Glauber dynamics of a lattice gas on the centred square lattice

Every site of the centred square lattice (each corner site has 4 axial bonds and 4 diagonal bonds; each centre site has 4 diagonal bonds) has a particle (●) or none (○). A configuration's weight has a factor 2 per axial bond with both ends occupied, 1/2 per diagonal bond with both ends occupied, 3 per particle on corner sites and 2 per particle on centre sites. At rate 1 each site is redrawn given the rest. Bound the generator's least nonzero decay rate Δ, for all large periodic systems whose sides are multiples of 6 cells.

All bounds and ranges are rounded outwards (lower limits down, upper ones up). The percentage width comes from the printed bounds.

Dobrushin's bound. A one-site difference between two coupled copies heals at rate 1. It spreads to a neighbour no faster than its influence, the total variation by which it changes that neighbour's law. So Δ ≥ 1 − Σ influence. Throughout, outside neighbours are treated as independent, even if shared or adjacent, which only adds cases. A site's law, as one neighbour (the partner) changes, with one row for each value of its odds:
other neighbours | odds ●:○ without the partner | P(●) if the partner is ●, ○ | influence
corner site, axial bond (largest only):
axial ●●●, diagonal ●●●● | 3:2 | 3/4, 3/5 | 3/20
axial ●●●, diagonal ●●●○ | 3:1 | 6/7, 3/4 | 3/28
axial ●●○, diagonal ●●●● | 3:4 | 3/5, 3/7 | 6/35
axial ●○○, diagonal ●●●● | 3:8 | 3/7, 3/11 | 12/77
axial ○○○, diagonal ●●●● | 3:16 | 3/11, 3/19 | 24/209
corner site, diagonal bond (largest only):
axial ●●●●, diagonal ●●● | 6:1 | 3/4, 6/7 | 3/28
axial ●●●○, diagonal ●●● | 3:1 | 3/5, 3/4 | 3/20
axial ●●○○, diagonal ●●● | 3:2 | 3/7, 3/5 | 6/35
axial ●○○○, diagonal ●●● | 3:4 | 3/11, 3/7 | 12/77
axial ○○○○, diagonal ●●● | 3:8 | 3/19, 3/11 | 24/209
centre site, diagonal bond:
diagonal ●●● | 1:4 | 1/9, 1/5 | 4/45
diagonal ●●○ | 1:2 | 1/5, 1/3 | 2/15
diagonal ●○○ | 1:1 | 1/3, 1/2 | 1/6
diagonal ○○○ | 2:1 | 1/2, 2/3 | 1/6
Here weighting corner and centre sites 3:2 multiplies each term by the neighbour's weight over the site's, and 1 − max(4·6/35 + (8/3)·1/6, 6·6/35) is about −0.13, so it fails.

Pairs. Minus the generator is a sum H of projectors hₓ = 1 − (conditional average over site x), which commute unless adjacent, so H² ≥ H + Σ{h,h′} over bonds. Also {h,h′} ≥ −c(th + h′/t) for any t > 0, with c the two sites' maximal correlation given the rest. The largest distinct values:
bond | their odds without each other | joint weights | c²
axial | 3:2, 3:4 | [[9,6], [3,4]] | 18²/(15·7·12·10) = 9/350
axial | 3:4, 3:4 | [[9,6], [6,8]] | 36²/(15·14·15·14) = 36/1225
axial | 3:4, 3:8 | [[9,12], [6,16]] | 72²/(21·22·15·28) = 72/2695
axial | 3:8, 3:8 | [[9,12], [12,32]] | 144²/(21·44·21·44) = 0.0243
diagonal | 3:1, 1:1 | [[3,6], [2,2]] | 6²/(9·4·5·8) = 1/40
diagonal | 3:2, 1:2 | [[3,12], [4,8]] | 24²/(15·12·7·20) = 4/175
diagonal | 3:2, 1:1 | [[3,6], [4,4]] | 12²/(9·8·7·10) = 1/35
diagonal | 3:4, 1:1 | [[3,6], [8,8]] | 24²/(9·16·11·14) = 2/77
So c ≤ 6/35 on axial bonds and 0.1691 on diagonal bonds. Then weighting corner and centre sites 5:3 multiplies each term by the neighbour's weight over the site's, and 1 − max(4·6/35 + (12/5)·0.1691, (20/3)·0.1691) is about −0.13, so it fails.

The coefficient of h may depend on the other sites, which h leaves alone. An exact check shows {h,h′} + ah + a′h′ ≥ 0 with these a, listed by the site's odds without its partner, for partner ●, ○:
corner site, axial bond: 3:2 → 0.23, 0.042; 6:1 → 0.15, 0.001; 12:1 → 0.165, −0.013; 24:1 → 0.021, 0.007; 3:4 → 0.28, 0.076; 3:8 → 0.306, 0.124; 3:16 → 0.332, 0.201; 3:1 → 0.195, 0.013
centre site, diagonal bond: 1:4 → 0.209, 0.022; 1:2 → 0.271, 0.051; 1:1 → 0.366, 0.102; 2:1 → 0.53, 0.209
corner site, diagonal bond: 6:1 → −0.021, 0.16; 12:1 → −0.034, 0.141; 24:1 → −0.022, 0.084; 48:1 → −0.075, 0.189; 3:1 → −0.011, 0.197; 3:2 → 0.018, 0.227; 3:4 → 0.034, 0.248; 3:8 → 0.008, 0.241
Over its bonds, a site's a add up, for example, to 0.042 + 3·0.28 − 4·0.011 = 0.838 amid axial ●●●○, diagonal ●●●● (corner); 2·0.076 + 2·0.306 + 4·0.018 = 0.836 amid axial ●●○○, diagonal ●●●● (corner); 2·0.042 + 2·0.28 − 3·0.011 + 0.227 = 0.838 amid axial ●●○○, diagonal ●●●○ (corner); 3·0.042 + 0.28 − 2·0.011 + 2·0.227 = 0.838 amid axial ●○○○, diagonal ●●○○ (corner); 4·0.042 − 0.011 + 3·0.227 = 0.838 amid axial ○○○○, diagonal ●○○○ (corner); 4·0.013 + 4·0.197 = 0.84 amid axial ○○○○, diagonal ○○○○ (corner); 2·0.051 + 2·0.366 = 0.834 amid diagonal ●●○○ (centre); 3·0.102 + 0.53 = 0.836 amid diagonal ●○○○ (centre). The largest possible sum is 0.84, so Δ ≥ 0.16.

Clusters. A semidefinite program shares the products in H² among the bonds and the connected sets of k sites, so that each set's Σb{h,h′} + Σah is ≥ 0 for every boundary. Then Δ ≥ 1 − Σa, summed over the sets that contain a site.
k | shapes | boundary cases | Δ ≥ (each a constant) | Δ ≥ (each a depends on the neighbours) | unknowns in the latter | seconds
2 | 2 | 68 | fails (≈ −0.10) | 0.166 | 40 | 0.04
3 | 5 | 806 | fails (≈ −0.063) | 0.228 | 231 | 1
Without the positive products of non-neighbours, k = 3 gives 0.208.

Upper bound. Δ ≤ ⟨H²⟩/⟨H⟩ for any test function. Take Σεₓuₓ, with u = 1, 0 on ●, ○ and ε changing sign across diagonal bonds only, of size 2:1 on corner and centre sites. With dₓ = hₓuₓ, the ratio is 1 + 2Σ_bonds Re(ε*ε′)⟨dd′⟩/Σ_sites |ε|²⟨d²⟩. Each average lies between its extremes over all boundary conditions of a surrounding patch:
patch | ⟨d²⟩ corner | ⟨d²⟩ centre | ⟨dd′⟩ axial | ⟨dd′⟩ diagonal | Δ ≤
14 sites (0.1 s) | 0.033 to 0.108 | 0.106 to 0.161 | −0.0127 to −0.0012 | 0.0032 to 0.0153 | 0.882
20 sites (1 s) | 0.0343 to 0.0729 | 0.107 to 0.13 | −0.00595 to −0.00124 | 0.00331 to 0.00905 | 0.828
Per cell, the last is 1 + (−16·0.00124 − 16·0.00331)/(4·0.0729 + 0.13). So 0.228 ≤ Δ ≤ 0.828, a width of 72% of the upper bound.